Frustrating spins 1/2 on an 8-site fragment of the face-centred cubic lattice

All 8 sites have spin s = 1/2. H = Σ J Sᵢ·Sⱼ over 9 bonds:
J = 1 on 1–2, 1–4, 2–3, 2–5, 4–8, 6–7, 7–8
J = x on 3–5, 4–7
As x rises from 0, bound the first point x* at which the ground state's total spin changes.

Bounds are rounded outwards (lower ones down, upper ones up), and the intercepts and slopes of the states' lines are rounded up. Percentages come from the printed bounds.

Write H = A + xB. For x ≤ 0, Lieb–Mattis applies to the sublattices {1,3,5,6,8} and {2,4,7}, of spins 5×1/2 = 5/2 and 3×1/2 = 3/2, so S = 1. Let E be the lowest energy with S = 1, and F that of the other 4 sectors. Certified diagonalization (<0.1 s) gives, at x = 0:
S | multiplets | energy ≥ | slope ⟨B⟩ ≤
0 | 14 | −2.894 | 0.360
1 | 28 | −3.096 | 0.401
2 | 20 | −2.102 | 0.482
3 | 7 | −0.367 | 0.481
4 | 1 | 1.749 | 0.501

Split B into solvable pieces:
  S₃·S₅ ≥ −(1/2)×(1/2 + 1) = −0.75
  S₄·S₇ ≥ −(1/2)×(1/2 + 1) = −0.75
So B ≥ −0.75 − 0.75 = −1.5. By Weyl, F ≥ −2.894 − 1.5x while E's state at x = 0 gives E ≤ −3.095 + 0.401x, so x* ≥ 0.201/1.901 ≥ 0.105.

E and F are concave, so they lie above their chords and below their states' lines ⟨A⟩ + x⟨B⟩. The spin holds while one of E's lines is under F's chords, and has changed once one of F's lines is under E's chords. A coarse scan first finds the spin changed at x = 1, so start there.
x = 1: E ≥ −2.769 with line −2.986 + 0.218x, and F ≥ −3.134 (S = 0) with line −2.393 − 0.74x.
  −3.095 + 0.401x minus F's chord is −0.201 at 0 and 0.44 at 1, so x* ≥ 1×0.201/0.641 ≥ 0.31.
  −2.393 − 0.74x minus E's chord is 0.703 at 0 and −0.364 at 1, so x* ≤ 1×0.703/1.067 ≤ 0.66.
x = 0.5: E ≥ −2.91 with line −3.077 + 0.337x, and F ≥ −2.795 (S = 0) with line −2.479 − 0.63x.
  [0, 0.5] is safe: at worst, at 0.5, −2.908 < −2.795.
  −3.077 + 0.337x minus F's chord is −0.1135 at 0.5 and 0.394 at 1, so x* ≥ 0.5 + 0.5×0.1135/0.5075 ≥ 0.611.
  −2.479 − 0.63x minus E's chord is 0.116 at 0.5 and −0.34 at 1, so x* ≤ 0.5 + 0.5×0.116/0.456 ≤ 0.628.
x = 0.635: E ≥ −2.8661 with line −3.0635 + 0.311x, and F ≥ −2.8808 (S = 0) with line −2.4664 − 0.6524x.
  −3.0635 + 0.311x minus F's chord is −0.113 at 0.5 and 0.014785 at 0.635, so x* ≥ 0.5 + 0.135×0.113/0.127785 ≥ 0.6193.
  −2.4664 − 0.6524x minus E's chord is 0.1174 at 0.5 and −0.014574 at 0.635, so x* ≤ 0.5 + 0.135×0.1174/0.131974 ≤ 0.6201.

So 0.6193 ≤ x* ≤ 0.6201. The width is 0.13% of the lower end, and Weyl's bound reached 17% of that end. Classical spins start to cant near 0.500. Further diagonalization finds a ground state with S = 0 at x = 0.622, 1, 1.5, 2, 3, 5 and 10.